Two electrons on a sphere, between two solvable couplings

Two electrons on the surface of a sphere in ℝ³ have H = −½(∇₁² + ∇₂²) + V, with V = 35/r along the chord r, for unit radius. For a radius of 35 bohr the energy is E/1225 hartree. E is the lowest level of symmetry ¹Fᵉ, whose states are functions of r times (ζ₁z₂ − ζ₂z₁)(ζ₁² − ζ₂²), with ζ = x + iy.

Bounds are rounded outwards (lower ones down, upper ones up), and λ's fraction of the way between the solvable couplings is rounded down. Relative errors come from the printed numbers.

Write the state as f(r) times the free state with orbital momenta 1 and 3. On f, H = 7 + K + V, and means ⟨…⟩ have the weight r⁵(4 − r²)² on [0, 2]. Here Krᵏ = ¼k(k + 10) rᵏ − k(k + 4) rᵏ⁻². With V = λ/r and ε = E − 7, f = Σcₖrᵏ needs k(k + 4)cₖ = λcₖ₋₁ + [¼(k − 2)(k + 8) − ε]cₖ₋₂, with c₀ = 1.

To end at degree 5 the series needs ε = 75/4, and then c₁ = (1/5)λ, c₂ = −25/16 + (1/60)λ², c₃ = −(127/560)λ + (1/1260)λ³, c₄ = 1275/2048 − (123/8960)λ² + (1/40320)λ⁴, c₅ = (63643/1075200)λ − (187/403200)λ³ + (1/1814400)λ⁵ and c₆ = −1615/32768 + (133753/64512000)λ² − (67/6912000)λ⁴ + (1/108864000)λ⁶. The largest zero of c₆, λ ≈ 27.78166, gives the nodeless ground state f ≈ 1 + 5.556r + 11.30r² + 10.72r³ + 4.802r⁴ + 0.8210r⁵.

To end at degree 6 the series needs ε = 24, and then c₁ = (1/5)λ, c₂ = −2 + (1/60)λ², c₃ = −(25/84)λ + (1/1260)λ³, c₄ = 9/8 − (251/13440)λ² + (1/40320)λ⁴, c₅ = (601/5040)λ − (403/604800)λ³ + (1/1814400)λ⁵, c₆ = −3/16 + (6169/1209600)λ² − (79/5184000)λ⁴ + (1/108864000)λ⁶ and c₇ = −(71/6720)λ + (1891/16934400)λ³ − (47/199584000)λ⁵ + (1/8382528000)λ⁷. The largest zero of c₇, λ ≈ 36.22160, gives likewise f ≈ 1 + 7.244r + 19.87r² + 26.94r³ + 19.31r⁴ + 7.017r⁵ + 1.017r⁶.

ε(λ) is concave, being a minimum of linear functions, and λ = 35 lies at least 0.85525 of the way from 27.78166 to 36.22160, so ε ≥ 75/4 + 0.85525 × 21/4 ≥ 23.2400. The two exact states, used as trial states, give the tangents 75/4 + 7.21834 × 0.629081 ≤ 23.2910 and 24 − 1.2216 × 0.615716 ≤ 23.2479, whose slopes are their means of 1/r.

At λ = 35 itself, take ε = 23.21, the best from a scan, and stop at degree 6, working with exact coefficients and rounding only for display:
f ≈ 1 + 7r + 18.4825r² + 23.984r³ + 16.293r⁴ + 5.4981r⁵ + 0.70629r⁶
(K + V − 23.21)f ≈ 0.1990r⁵ + 0.5580r⁶.
Both are positive, so Barta gives ε ≥ 23.21.
With 24.11 and degree 5:
f ≈ 1 + 7r + 18.4075r² + 23.559r³ + 15.350r⁴ + 4.4212r⁵
(K + V − 24.11)f ≈ −0.4512r⁴ − 23.70r⁵.
Their signs differ everywhere, so the mean energy is lower and ε ≤ 24.11.

⟨Krᵏ⟩ = 0 and ⟨r⟩ = 320/231 give ⟨r²⟩ = 2, ⟨r³⟩ = 1280/429, ⟨r⁴⟩ = 32/7, ⟨r⁵⟩ = 1024/143, ⟨r⁶⟩ = 80/7, ⟨r⁷⟩ = 4096/221 and ⟨r⁸⟩ = 640/21, and so on. So Barta's unrounded f has ⟨f²⟩ ≈ 78723, mean 23.21 + 0.03682661 and variance 7.719×10⁻⁵. The series ends at degree 7 with one change of sign at λ ≈ 31.25, where the second level is therefore at least 119/4, and it rises with λ, so Temple subtracts 7.719×10⁻⁵/(119/4 − 23.24682661).

Against the estimate ε ≈ 23.24681814 from 14 powers:
method | ε | relative error
chord | ≥ 23.2400 | 0.029%
series of degree 6 | ≥ 23.21 | 0.16%
Temple | ≥ 23.2468147 | 1.5×10⁻⁵%
better tangent | ≤ 23.2479 | 0.0047%
series of degree 5 | ≤ 24.11 | 3.7%
mean of Barta's f | ≤ 23.2468267 | 3.7×10⁻⁵%
Hence 30.2468147 ≤ E ≤ 30.2468267.